Frustrating spins 1/2 on a 10-site fragment of the face-centred cubic lattice

All 10 sites have spin s = 1/2. H = Σ J Sᵢ·Sⱼ over 15 bonds:
J = 1 on 1–3, 2–3, 3–4, 3–7, 4–8, 5–8, 6–7, 7–8, 7–10, 8–9
J = x on 1–4, 3–6, 4–5, 4–7, 8–10
As x rises from 0, bound the first point x* at which the ground state's total spin changes.

Bounds are rounded outwards (lower ones down, upper ones up), and the intercepts and slopes of the states' lines are rounded up. Percentages come from the printed bounds.

Write H = A + xB. For x ≤ 0, Lieb–Mattis applies to the sublattices {1,2,4,5,7,9} and {3,6,8,10}, of spins 6×1/2 = 3 and 4×1/2 = 2, so S = 1. Let E be the lowest energy with S = 1, and F that of the other 5 sectors. Certified diagonalization (<0.1 s) gives, at x = 0:
S | multiplets | energy ≥ | slope ⟨B⟩ ≤
0 | 42 | −3.550 | 0.827
1 | 90 | −3.769 | 1.094
2 | 75 | −3.584 | 0.698
3 | 35 | −2.665 | 0.654
4 | 9 | −0.538 | 1.017
The one sector left out has energy ≥ 2.499.

Split B into solvable pieces, with S(…) summing spins:
  S₄·S(1,5,7) ≥ −(1/2)×(3/2 + 1) = −1.25
  S₃·S₆ ≥ −(1/2)×(1/2 + 1) = −0.75; likewise S₈·S₁₀
So B ≥ −1.25 − 2×0.75 = −2.75. By Weyl, F ≥ −3.584 − 2.75x while E's state at x = 0 gives E ≤ −3.768 + 1.094x, so x* ≥ 0.184/3.844 ≥ 0.0478.

E and F are concave, so they lie above their chords and below their states' lines ⟨A⟩ + x⟨B⟩. The spin holds while one of E's lines is under F's chords, and has changed once one of F's lines is under E's chords. A coarse scan first finds the spin changed at x = 0.5, so start there.
x = 0.5: E ≥ −3.368 with line −3.029 − 0.674x, and F ≥ −3.38 (S = 0) with line −2.924 − 0.911x.
  −3.768 + 1.094x minus F's chord is −0.184 at 0 and 0.159 at 0.5, so x* ≥ 0.5×0.184/0.343 ≥ 0.26.
  −2.924 − 0.911x minus E's chord is 0.845 at 0 and −0.0115 at 0.5, so x* ≤ 0.5×0.845/0.8565 ≤ 0.50.
x = 0.4: E ≥ −3.367 with line −3.638 + 0.681x, and F ≥ −3.365 (S = 2) with line −3.507 + 0.358x.
  [0, 0.4] is safe: at worst, at 0.4, −3.3656 < −3.3650.
  −3.638 + 0.681x minus F's chord is −0.0006 at 0.4 and 0.0825 at 0.5, so x* ≥ 0.4 + 0.1×0.0006/0.0831 ≥ 0.400.
  −2.924 − 0.911x minus E's chord is 0.0786 at 0.4 and −0.0115 at 0.5, so x* ≤ 0.4 + 0.1×0.0786/0.0901 ≤ 0.488.
x = 0.45: E ≥ −3.348 with line −3.343 − 0.008x, and F ≥ −3.348 (S = 2) with line −3.478 + 0.291x.
  −3.638 + 0.681x minus F's chord is −0.0006 at 0.4 and 0.01645 at 0.45, so x* ≥ 0.4 + 0.05×0.0006/0.01705 ≥ 0.401.
  −2.924 − 0.911x minus E's chord is 0.01405 at 0.45 and −0.0115 at 0.5, so x* ≤ 0.45 + 0.05×0.01405/0.02555 ≤ 0.478.
x = 0.43: E ≥ −3.352 with line −3.497 + 0.341x, and F ≥ −3.355 (S = 2) with line −3.49 + 0.319x.
  −3.507 + 0.358x minus E's chord is 0.0032 at 0.4 and −0.00106 at 0.43, so x* ≤ 0.4 + 0.03×0.0032/0.00426 ≤ 0.423.
x = 0.41: E ≥ −3.3606 with line −3.6038 + 0.5935x, and F ≥ −3.3607 (S = 2) with line −3.502 + 0.3448x.
  −3.6038 + 0.5935x minus F's chord is −0.0014 at 0.4 and 0.000235 at 0.41, so x* ≥ 0.4 + 0.01×0.0014/0.001635 ≥ 0.4085.
  −3.502 + 0.3448x minus E's chord is 0.00292 at 0.4 and −0.000032 at 0.41, so x* ≤ 0.4 + 0.01×0.00292/0.002952 ≤ 0.4099.
x = 0.409: E ≥ −3.3612 with line −3.6078 + 0.6032x, and F ≥ −3.361 (S = 2) with line −3.5025 + 0.3461x.
  [0.4, 0.409] is safe: at worst, at 0.409, −3.36109 < −3.36100.
  −3.6078 + 0.6032x minus F's chord is −0.0000912 at 0.409 and 0.000212 at 0.41, so x* ≥ 0.409 + 0.001×0.0000912/0.0003032 ≥ 0.4093.

So 0.4093 ≤ x* ≤ 0.4099. The width is 0.15% of the lower end, and Weyl's bound reached 12% of that end. To first order in x, S = 2 would cross at (−3.584 + 3.769)/(1.094 − 0.698) ≈ 0.467. Classical spins start to cant near 0.382. Further diagonalization finds a ground state with S = 2 at x = 0.411; S = 0 at x = 0.5, 1, 1.5 and 2; S = 2 at x = 3, 5 and 10.